The transverse-field Ising model on a triangulated polyhedron with 15 vertices, at Γ = 0.5

With Pauli matrices on 15 sites, H = C − Γ Σ Xᵢ and C = Σ J ZᵢZⱼ over 39 bonds:
J = 1 on the path 1–2–…–15, 1–3, 1–9, 1–10, 2–4, 2–10, 3–7, 3–8, 3–9, 4–7, 4–10, 4–11, 5–7, 5–11, 6–11, 6–12, 7–12, 8–12, 8–14, 8–15, 9–13, 9–14, 10–13, 11–13, 12–15, 13–15
Bound the lowest energy E₀.

Bounds are rounded outwards (lower ones down, upper ones up), and the values g(b) are rounded down before they are summed. Errors come from the printed bounds.

C is least, −13, in 450 configurations, such as {1,4,6,8,13} down, which frustrates 2–3, 2–10, 3–7, 3–9, 5–7, 5–11, 7–12, 9–10, 9–14, 10–11, 11–12, 12–15, 14–15. So −13 − 15×0.5 = −20.5 ≤ E₀ ≤ −13. Give each site half of its bonds' energy, of size at most ½Σ|J|. Xᵢ anticommutes with that, so E₀ ≥ −6×√(0.5² + 2²) − 9×√(0.5² + 3²) ≥ −39.742. That ignores frustration. Sharing out only 0.05C, and bounding the rest by C's minimum, E₀ ≥ −0.95×13 − 6×√(0.5² + 0.1²) − 9×√(0.5² + 0.15²) ≥ −20.108.

No off-diagonal element is positive, so E₀ ≥ min Hψ/ψ over configurations, for any ψ > 0 (Barta). Take ψ = r^(C/2) with r = 0.69. If flipping site i raises C by 2bᵢ, then Hψ/ψ = Σ g(bᵢ) with g(b) = −b/2 − 0.5×0.69ᵇ, which is at least −3.054 at b = 6, −2.114 at 4, −1.239 at 2, −0.5 at 0, −0.051 at −2, −0.206 at −4, −1.634 at −6. The worst configuration at each value of C:
C | configurations | down spins of the worst | Hψ/ψ
−13 | 450 | {1,4,6,8,13} | 3g(6) + 2g(4) + 10g(0) ≥ −18.39
−9 | 3144 | {1,4,5,8,13} | 2g(6) + 2g(4) + g(2) + 8g(0) + 2g(−2) ≥ −15.677
−5 | 7620 | {2,7,9,11} | 3g(6) + g(4) + 6g(0) + 4g(−2) + g(−4) ≥ −14.686
−1 | 8736 | {1,4,6,8} | 2g(6) + 2g(4) + 4g(0) + 6g(−2) + g(−6) ≥ −14.276
3 | 6400 | {1,4,5,8} | g(6) + 2g(4) + g(2) + 3g(0) + 6g(−2) + g(−4) + g(−6) ≥ −12.167
7 | 3726 | {3,5,10} | 2g(6) + g(4) + 3g(0) + 4g(−2) + 4g(−4) + g(−6) ≥ −12.384
11 | 1668 | {1,4,6} | g(6) + 2g(4) + 2g(0) + 4g(−2) + 4g(−4) + 2g(−6) ≥ −12.578
15 | 692 | {1,4,5} | 2g(4) + g(2) + g(0) + 5g(−2) + 3g(−4) + 3g(−6) ≥ −11.742
19 | 222 | {1,4} | g(6) + g(4) + g(0) + 3g(−2) + 6g(−4) + 3g(−6) ≥ −11.959
23 | 72 | {2,5} | 2g(4) + 3g(−2) + 6g(−4) + 4g(−6) ≥ −12.153
27 | 24 | {1,2} | 2g(2) + 2g(−2) + 6g(−4) + 5g(−6) ≥ −11.986
31 | 12 | {1} | g(4) + g(−2) + 7g(−4) + 6g(−6) ≥ −13.411
39 | 2 | {} | 6g(−4) + 9g(−6) ≥ −15.942
So Barta's bound is E₀ ≥ −18.39.

The eigenvector certifies −16.60517 ≤ E₀ ≤ −16.60516. It has mean X ≈ 0.55, and weight ≈ 0.89 on the 450 minima of C. Optimized Barta and Rayleigh bounds, with sizes counted after symmetry, and errors from that upper end relative to the 3.60516 that it gains below −13:
  log ψ ∝ C (1 parameter): −18.375 (49%) and −16.162 (12%)
  a weight per bond (5 parameters): −18.328 (48%) and −16.181 (12%)
  + ZᵢZⱼ at distance 2 (13 parameters, 0.2 s): −17.078 (13%) and −16.536 (1.9%)
  + all ZᵢZⱼ (16 parameters, 0.1 s): −17.030 (12%) and −16.548 (1.6%)
  + any function of each bᵢ (26 parameters, 0.5 s): −16.745 (3.9%) and −16.592 (0.37%)
Minimizing ⟨H⟩ subject only to ⟨O†O⟩ ≥ 0 needs no enumeration. It gives −20.481 (108%; 51 moments) with O spanned by 1 and single Paulis, −17.978 (38%; 156 moments, 0.1 s) with bond ZZ too and −16.771 (4.6%; 1353 moments, 5 s) with all bond strings.

The two simple lower bounds at other fields, each retuned, with wC shared out among the sites and the rest bounded by C's minimum:
Γ | w | anticommutation ≥ | r | Barta ≥ | E₀ ≤
0.25 | 0.05 | −16.59 | 0.61 | −15.61 | −14.66
1 | 0.15 | −27.19 | 0.764 | −24.28 | −21.32
3 | 0.4 | −55.51 | 0.8773 | −50.66 | −47.59
10 | 1 | −155.16 | 0.9545 | −152.30 | −150.89